Barta bounds for the odd (0,0) level of charges 5 and 3 in a plane at R = 0.4

An electron in ℝ² has H = −½Δ − 5/r_A − 3/r_B in atomic units, with A and B fixed 0.4 apart. With ξ = (r_A+r_B)/0.4 and η = (r_B−r_A)/0.4, the odd (0,0) state is y f(ξ)g(η), y being the coordinate across the axis, where f has no node and g has no node. We enclose its energy E without any integral.

Bounds are rounded outwards (lower ones down, upper ones up). Gaps come from the printed bounds.

The atomic ψ = y exp(−(10/3)r_A) has Hψ/ψ = −50/9 − 3/r_B, which has no floor. With both cusps, y exp(−(10/3)r_A − 2r_B) has Hψ/ψ = −68/9 − (20/3)cos θ, where AB subtends θ at the electron, so −128/9 ≤ E ≤ −8/9.

For E = −(25/2)p², 2r_Ar_B(H−E) acts on fg as the sum of
X = −(ξ²−1)∂² − 3ξ∂ + p²(ξ²−1) − 3.2ξ and Y = −(1−η²)∂² + 3η∂ + p²(1−η²) − 0.8η.
X's lowest eigenvalue α and Y's lowest β grow with p and cancel at this level, so α + β ≥ 0 at some p proves E ≥ −(25/2)p². By Barta's inequality they lie within the ranges of Xf/f and Yg/g for positive trial functions.

From below, take p = 0.965, t = (ξ−1)/(ξ+1) in [0,1), and f = (ξ+1)^(0.16) e^(−0.965ξ)h(t). Then Xf/f has the term (1.93×1.66 − 3.2)ξ ≥ 0.0038, and the rest is −0.5488 − 0.1056t − [t(1−t)²h″ + (1.5 − 5.54t + 0.18t²)h′]/h. Put h = exp(∫v dt) with v = 0.02. That makes the rest
−0.5788 + 0.0048t − 0.0028t² − 0.0004t³,
whose turning and end values are −0.5788 at t = 0, −0.5769 at 0.74 and −0.5772 at 1. Adding the ξ term's 0.0038, α ≥ −0.575.
Put g = exp(∫v dη) with v = 0.29 + 0.22η. Then Yg/g = 0.9312 − 0.8η − 0.9312η² − (1−η²)(0.3041 + 0.1276η + 0.0484η²) + 3η(0.29 + 0.22η)
= 0.6271 − 0.0576η − 0.0155η² + 0.1276η³ + 0.0484η⁴,
whose turning and end values are 0.5900 at η = −1, 0.6408 at −0.38, 0.6110 at 0.39 and 0.7300 at 1. So β ≥ 0.590, α + β ≥ 0.015, and E ≥ −(25/2)(0.965)² ≥ −11.65. Here and below, coefficients are shown rounded, but each step and value uses the exact ones.

From above, take p = 0.952, and f = (ξ+1)^(0.18) e^(−0.952ξ)h(t). Then Xf/f has the term (1.904×1.68 − 3.2)ξ ≤ −0.00128, and the rest is −0.6127 − 0.1224t − [t(1−t)²h″ + (1.5 − 5.448t + 0.14t²)h′]/h. Put h = exp(∫v dt) with v = 0.02. That makes the rest
−0.6427 − 0.0138t − 0.002t² − 0.0004t³,
which runs from −0.6427 at t = 0 to −0.6590 at 1. Adding the ξ term's −0.00128, α ≤ −0.644.
Put g = exp(∫v dη) with v = 0.29 + 0.19η. Then Yg/g = 0.9063 − 0.8η − 0.9063η² − (1−η²)(0.2741 + 0.1102η + 0.0361η²) + 3η(0.29 + 0.19η)
= 0.6322 − 0.0402η − 0.0983η² + 0.1102η³ + 0.0361η⁴,
whose turning and end values are 0.5000 at η = −1, 0.6357 at −0.16, 0.6011 at 0.62 and 0.6400 at 1. So β ≤ 0.640, α + β ≤ −0.004, and E ≤ −(25/2)(0.952)² ≤ −11.32.

At p = 0.965, α's floor −0.575 becomes −0.66 without the coefficient 0.02. At p = 0.965, β's floor 0.590 becomes −0.14 without the coefficient 0.29 and −0.07 without the coefficient 0.22. Without (ξ+1)^(0.16), Xf/f would fall like −0.305ξ and give no bound.

Tuning p and the polynomials in the two exponents, of the listed degrees in t and η, gives these bounds on E. It starts from a fit to the finite-difference results below. The slack is how far the floors lie under α and β at the true p.
degrees | lower | upper | gap/(−E) | slack under α, β | time
0, 0 | −19.0 | −9.8 | 80% | 0.08, 1 | 6 ms
0, 1 | −14.3 | −10.7 | 31% | 0.08, 0.6 | 50 ms
1, 2 | −11.53 | −11.36 | 1.5% | 0.0005, 0.02 | 0.1 s
1, 3 | −11.452 | −11.434 | 0.16% | 0.0005, 0.002 | 0.1 s
2, 4 | −11.4465 | −11.4428 | 0.032% | 2×10⁻⁵, 0.0005 | 0.1 s
3, 6 | −11.444680 | −11.444610 | 0.00061% | 1×10⁻⁶, 1×10⁻⁵ | 0.2 s
4, 8 | −11.4446432 | −11.4446419 | 1.1×10⁻⁵% | <10⁻⁶, <10⁻⁶ | 0.1 s

Finite differences, uncertified, give E ≈ −11.4446 and α = −β ≈ −0.6197. At degree 2, the best Yg/g touches its floor at −1.00 (weight 0.17) and 0.41 (weight 0.83), the weights being the Lagrange multipliers of the search for the highest floor. As a distribution these have ⟨η⟩ = 0.17 and ⟨η²⟩ = 0.31, against the true 0.15 and 0.27.